Two unequal rooms joined by two doors

The hard box 0 < x < 13, 0 < y < 6 has a thin hard wall at x = 8, open for 0 < y < 1 and 2 < y < 3. Bound the lowest levels of the continuum −∇².

Bounds, including those on the lowest level's shift, are rounded outwards (lower ones down, upper ones up). Gaps, percentages and the shift come from the printed numbers.

Without the wall, the first levels are 205π²/6084 = 0.3326 and 313π²/6084 = 0.5078. With the doors shut, the first is 25π²/576 = 0.4283682. At energy E, the mode sin qy with q = mπ/6 has κ = √(q² − E), and with unit value at the wall and zero at both ends, its slope drops there by D = κ(coth 8κ + coth 5κ).

Weinstein's method lowers the levels by relaxing ψ = 0 on the wall to the single condition ∫gψ dy = 0. Take g = 4 on (1, 1.25), 4 on (1.25, 1.75), 9 on (1.75, 2), 12 on (3, 3.25) and 3 on (3.25, 6), so that G = ∫g sin qy dy = [4 cos(q) + 5 cos(7q/4) − 9 cos(2q) + 12 cos(3q) − 9 cos(13q/4) − 3 cos(6q)]/q. At E = 0.424:

m | κ | D | G | G²/D ≤
1 | 0.3870973i | −8.780 | 11.808 | −15.88
2 | 0.8201 | 1.641 | −1.051 | 0.68
3 | 1.4295 | 2.859 | 2.506 | 2.20
4 | 1.9906 | 3.981 | −0.298 | 0.03
5 | 2.5357 | 5.071 | −0.053 | 0.01
6 | 3.0734 | 6.147 | −5.762 | 5.41
7 | 3.607 | 7.214 | −1.950 | 0.53
8 | 4.138 | 8.276 | 2.268 | 0.63
9 | 4.667 | 9.334 | 3.905 | 1.64
10 | 5.195 | 10.39 | −2.101 | 0.43

The later terms add at most 2.99, for a total of at most −1.33. A negative total means that the constraint removes the one level below E, so λ₁ ≥ 0.424. From above, let ψ solve −∇²ψ = Eψ in each room. Across the doors it is piecewise linear, with 0 at the ends and 1 at 0.5 and 6 at 2.5. Its transform is F = [4 sin(q/2) − 2 sin(q) − 12 sin(2q) + 24 sin(5q/2) − 12 sin(3q)]/q². At E = 0.427:

m | κ | D | F | F²D ≤
1 | 0.3909531i | −28.146 | 3.0099 | −254.9
2 | 0.8183 | 1.637 | 1.710 | 4.8
3 | 1.4284 | 2.857 | −1.679 | 8.1
4 | 1.990 | 3.980 | −1.974 | 15.6
5 | 2.535 | 5.070 | 1.090 | 6.1
6 | 3.073 | 6.146 | 2.837 | 49.5
7 | 3.6065 | 7.213 | 0.944 | 6.5
8 | 4.1375 | 8.275 | −1.481 | 18.2
9 | 4.667 | 9.334 | −1.087 | 11.1
10 | 5.195 | 10.39 | 0.953 | 9.5

The later terms add at most 53.3, for a total of at most −72.2. This has the sign of ∫|∇ψ|² − Eψ², so λ₁ ≤ 0.427. With several functions of each kind the sums become matrices, whose negative eigenvalues count the levels. The first row below starts afresh, with a constant g on each piece of wall and a single hat function in each door, and later rows subdivide these, most finely near the wall's tips.

functions g, ψ | λ₁ | λ₂ | λ₃ | λ₄ | λ₁'s gap/shift | time
2, 2 | 0.4215 to 0.4265 | 0.640 to 0.661 | 0.865 to 0.884 | 1.247 to 1.250 | 182% | 0.1 s
8, 5 | 0.42519 to 0.42600 | 0.6558 to 0.6592 | 0.8788 to 0.8818 | 1.248 to 1.250 | 30% | 0.1 s
16, 12 | 0.42551 to 0.42571 | 0.6571 to 0.6580 | 0.8799 to 0.8807 | 1.249 to 1.250 | 7.3% | 0.1 s
34, 29 | 0.425607 to 0.425624 | 0.6575 to 0.6576 | 0.8802 to 0.8804 | 1.249 to 1.250 | 0.62% | 0.2 s

The shift of λ₁ from the shut room is 0.002744 to 0.002762, and the table divides by the first. That is 2.9% of what removing the wall would give, with 33% of it open.